A lower bound worked in full for MgSH with S–H at 2 Å, (3e, 3o)

The model geometry is Cs, with these bond lengths in Å: Mg–S 2.35; S–H 1.35. Angle: H–S–Mg 92°. From there S–H is set to 2 Å, the pieces moving rigidly. H is the Coulomb Hamiltonian of 3 electrons in the 3 natural orbitals of a ²A′ CASSCF/cc-pVDZ solution, with 13 inner orbitals (10 a′, 3 a″) kept full.

Orbitals (Cs labels; main atomic weights):
1 (a′): σ(S–H); S 3p 52%, H 1s 47%
2 (a′): on Mg; Mg 3s 74%, Mg 3p 18%
3 (a′): σ*(S–H); H 1s 52%, S 3p 47%

With E_pq = Σ_σ a†_pσ a_qσ, and leaving out the constant energy of the nuclei and inner orbitals, H = Σ h_pq E_pq + ½ Σ (pq|rs)(E_pq E_rs − δ_qr E_ps). The integrals below, rounded to whole millihartrees (mEh), define this finite model, whose lower bounds say nothing about the continuum. Those not related to them by permutation symmetry are zero.
h₁₁ = −980, h₂₂ = −591, h₃₃ = −752, h₁₃ = 28, h₂₃ = −11
(11|11) = 419, (22|22) = 307, (33|33) = 452, (11|22) = 155, (11|33) = 426, (22|33) = 155
(12|12) = 1, (13|13) = 151, (23|23) = 1
(11|13) = −47, (11|23) = 7, (12|13) = 3, (12|22) = 1, (12|23) = 1, (12|33) = −1, (13|22) = 16, (13|23) = −1, (13|33) = −56, (22|23) = −5, (23|33) = 8

Enclose its lowest doublet energy E by a trial state and a certificate short enough to check.

Energy bounds are rounded outwards (lower ones down, upper ones up), and floors on eigenvalues and the certificate's constant are rounded down. Gaps come from the printed energies.

The determinant Φ with occupations |210⟩ has E₀ = 2h₁₁ + h₂₂ + (11|11) + 2(11|22) − (12|12) = −1823. These orthogonal functions have its spin:
E₃₁²Φ/2, with coupling to Φ (13|13) = 151, lies −2h₁₁ + 2h₃₃ − (11|11) + (33|33) − 2(11|22) + 2(22|33) + (12|12) − (23|23) = 489 above it
On Φ and these, H − E₀ has the lower triangle [0; 151, 489]. The coefficients 1, −0.28 give E ≤ −1823 − 46.2224/1.0784 ≤ −1865.86. Full CI, which is numerically exact, gives E ≤ −1865.941, so the correlation energy E₀ − E is 42.941 mEh.

On 3 electrons, H is a sum over pairs of K = (h + h′)/2 + v, where h and h′ act on the pair's two electrons and v is their repulsion. A doublet has on average 1.5 singlet and 1.5 triplet pairs. Each costs at least K's lowest eigenvalue for its spin (the D condition). The normalized pair 11 has 2×(−980)/2 + 419 = −561.0, and 12 has (−980 − 591)/2 + 155 ± 1. Here are K's blocks, as rounded lower triangles, each with a floor on its eigenvalues that was proved by exact elimination.
Singlet 11, 12, 13, 22, 23, 33: [−561.0; 0, −629.5; −46.7, 4.5, −289.0; 1.0, 1.4, 1.4, −284.0; 4.2, 31.0, −2.0, −14.8, −515.5; 151.0, −1.4, −59.4, 1.0, 3.5, −300.0] ≥ −637.6
Triplet 12, 13, 23: [−631.5; −1.5, −591.0; −29.0, 0, −517.5] ≥ −638.5
So E ≥ −1.5×637.6 − 1.5×638.5 ≥ −1914.2, a gap of 112% of the correlation energy.

Holes give the Q condition. The full shell has the Fock elements F₁₁ = −980 + 419 + 2×155 − 1 + 2×426 − 151 = 449, F₂₂ = −591 + 307 + 2×155 − 1 + 2×155 − 1 = 334, F₃₃ = −752 + 452 + 2×426 − 151 + 2×155 − 1 = 710, F₁₃ = −44 and F₂₃ = 3, and the energy tr(h + F) = −830. Its 3 holes have −F for h and the same repulsion, and form 1.5 singlet and 1.5 triplet pairs.
Singlet 11, 12, 13, 22, 23, 33: [−30.0; 0, −235.5; −35.4, 8.5, −2.5; 1.0, 1.4, 1.4, −27.0; 4.2, 39.0, −2.0, −9.2, −366.0; 151.0, −1.4, −48.1, 1.0, 9.2, −258.0] ≥ −378.1
Triplet 12, 13, 23: [−237.5; 2.5, −304.5; −37.0, 0, −368.0] ≥ −377.8
So E ≥ −830 − 1.5×378.1 − 1.5×377.8 ≥ −1963.9, a gap of 228%.

Subtracting squares first does better. Let γ_pq = ⟨E_pq⟩ and Γ_pq,rs = Σ_στ ⟨a†_pσ a†_qτ a_sτ a_rσ⟩ = Γ_qp,sr = Γ_rs,pq in a real state, so that ⟨H⟩ = Σ h_pq γ_pq + ½ Σ (pr|qs) Γ_pq,rs. ‖B‖² is ⟨B†B⟩ summed over any spin components, P†_pq = a†_p↑a†_q↓ + a†_q↑a†_p↓ (one term if p = q), and σ_pq = a†_p σ a_q with Pauli's matrices.
s₁ = ‖P†₁₁ − 0.39P†₁₃ + 0.29P†₃₃ + 0.02P†₂₃‖² = 1.3891 − 1.1521γ₁₁ − 0.0004γ₂₂ − 0.2366γ₃₃ + 0.0156γ₁₂ + 1.0062γ₁₃ − 0.0116γ₂₃ + 0.5Γ₁₁,₁₁ + 0.1521Γ₁₃,₁₃ + 0.1521Γ₁₃,₃₁ + 0.0004Γ₂₃,₂₃ + 0.0004Γ₂₃,₃₂ + 0.04205Γ₃₃,₃₃ − 0.78Γ₁₁,₁₃ + 0.04Γ₁₁,₂₃ + 0.29Γ₁₁,₃₃ − 0.0156Γ₁₃,₂₃ − 0.0156Γ₁₃,₃₂ − 0.2262Γ₁₃,₃₃ + 0.0116Γ₂₃,₃₃
s₂ = ‖σ₁₃ − 0.28σ₃₁ − 0.02σ₂₂‖² = 0.2352γ₁₁ + 0.0012γ₂₂ + 3γ₃₃ − 2.1568Γ₁₃,₁₃ − 1.0784Γ₁₃,₃₁ − 0.0012Γ₂₂,₂₂ + 1.68Γ₁₁,₃₃ + 0.0576Γ₁₂,₂₃ + 0.0288Γ₁₂,₃₂
s₃ = ‖P†₁₃ + 0.36P†₁₁ + 0.1P†₃₃ + 0.02P†₂₃‖² = 2.1404 − 1.1296γ₁₁ − 0.0004γ₂₂ − 1.0104γ₃₃ − 0.04γ₁₂ − 0.92γ₁₃ − 0.004γ₂₃ + 0.0648Γ₁₁,₁₁ + Γ₁₃,₁₃ + Γ₁₃,₃₁ + 0.0004Γ₂₃,₂₃ + 0.0004Γ₂₃,₃₂ + 0.005Γ₃₃,₃₃ + 0.72Γ₁₁,₁₃ + 0.0144Γ₁₁,₂₃ + 0.036Γ₁₁,₃₃ + 0.04Γ₁₃,₂₃ + 0.04Γ₁₃,₃₂ + 0.2Γ₁₃,₃₃ + 0.004Γ₂₃,₃₃

In ⟨H⟩ − 138s₁ − 33.5s₂ − 22.6s₃, these coefficients change:
constant: −1.3891×138 − 2.1404×22.6 ≥ −240.07
γ₁₁: −980 + 1.1521×138 − 0.2352×33.5 + 1.1296×22.6 ≈ −803.36
γ₂₂: −591 + 0.0004×138 − 0.0012×33.5 + 0.0004×22.6 ≈ −590.98
γ₃₃: −752 + 0.2366×138 − 3×33.5 + 1.0104×22.6 ≈ −797.01
γ₁₂: −0.0156×138 + 0.04×22.6 ≈ −1.25
γ₁₃: 56 − 1.0062×138 + 0.92×22.6 ≈ −62.06
γ₂₃: −22 + 0.0116×138 + 0.004×22.6 ≈ −20.31
Γ₁₁,₁₁: 209.5 − 0.5×138 − 0.0648×22.6 ≈ 139.04
Γ₁₃,₁₃: 426 − 0.1521×138 + 2.1568×33.5 − 22.6 ≈ 454.66
Γ₁₃,₃₁: 151 − 0.1521×138 + 1.0784×33.5 − 22.6 ≈ 143.54
Γ₂₂,₂₂: 153.5 + 0.0012×33.5 ≈ 153.54
Γ₂₃,₂₃: 155 − 0.0004×138 − 0.0004×22.6 ≈ 154.94
Γ₂₃,₃₂: 1 − 0.0004×138 − 0.0004×22.6 ≈ 0.94
Γ₃₃,₃₃: 226 − 0.04205×138 − 0.005×22.6 ≈ 220.08
Γ₁₁,₁₃: −94 + 0.78×138 − 0.72×22.6 ≈ −2.63
Γ₁₁,₂₃: 6 − 0.04×138 − 0.0144×22.6 ≈ 0.15
Γ₁₁,₃₃: 151 − 0.29×138 − 1.68×33.5 − 0.036×22.6 ≈ 53.89
Γ₁₂,₂₃: 2 − 0.0576×33.5 ≈ 0.07
Γ₁₂,₃₂: 32 − 0.0288×33.5 ≈ 31.04
Γ₁₃,₂₃: −2 + 0.0156×138 − 0.04×22.6 ≈ −0.75
Γ₁₃,₃₂: −2 + 0.0156×138 − 0.04×22.6 ≈ −0.75
Γ₁₃,₃₃: −112 + 0.2262×138 − 0.2×22.6 ≈ −85.3
Γ₂₃,₃₃: 16 − 0.0116×138 − 0.004×22.6 ≈ 14.31
Sharing each, unrounded, among its equal moments gives new integrals, and a new K.
Singlet 11, 12, 13, 22, 23, 33: [−525.29; −0.44, −541.17; −23.80, 4.92, −201.99; 1.00, 0.97, 1.41, −283.90; 0.11, 0.04, −1.06, −14.25, −538.12; 53.89, −1.41, −82.26, 1.00, 2.94, −356.85] ≥ −541.26
Triplet 12, 13, 23: [−543.17; −1.08, −489.06; 0.03, −0.31, −540.00] ≥ −543.20
So E ≥ −240.07 − 1.5×541.26 − 1.5×543.20 = −1866.76, a gap of 1.9%, and with the short trial state −1866.76 ≤ E ≤ −1865.86.

What each square buys, with the weights optimized afresh each time:
square | E ≥ with those up to it | E ≥ with all but it
s₁ | −1890.9 | −1914.1
s₂ | −1866.9 | −1870.7
s₃ | −1866.8 | −1866.9

A semidefinite program over all squares of aa, a†a† and a†a (DQG) certifies −1865.962 (a gap of 0.049%, in 0.01 s). Adding T1 and T2′, the sums of two squares of cubic operators whose three-electron terms cancel, gives −1865.942 (exact but for rounding).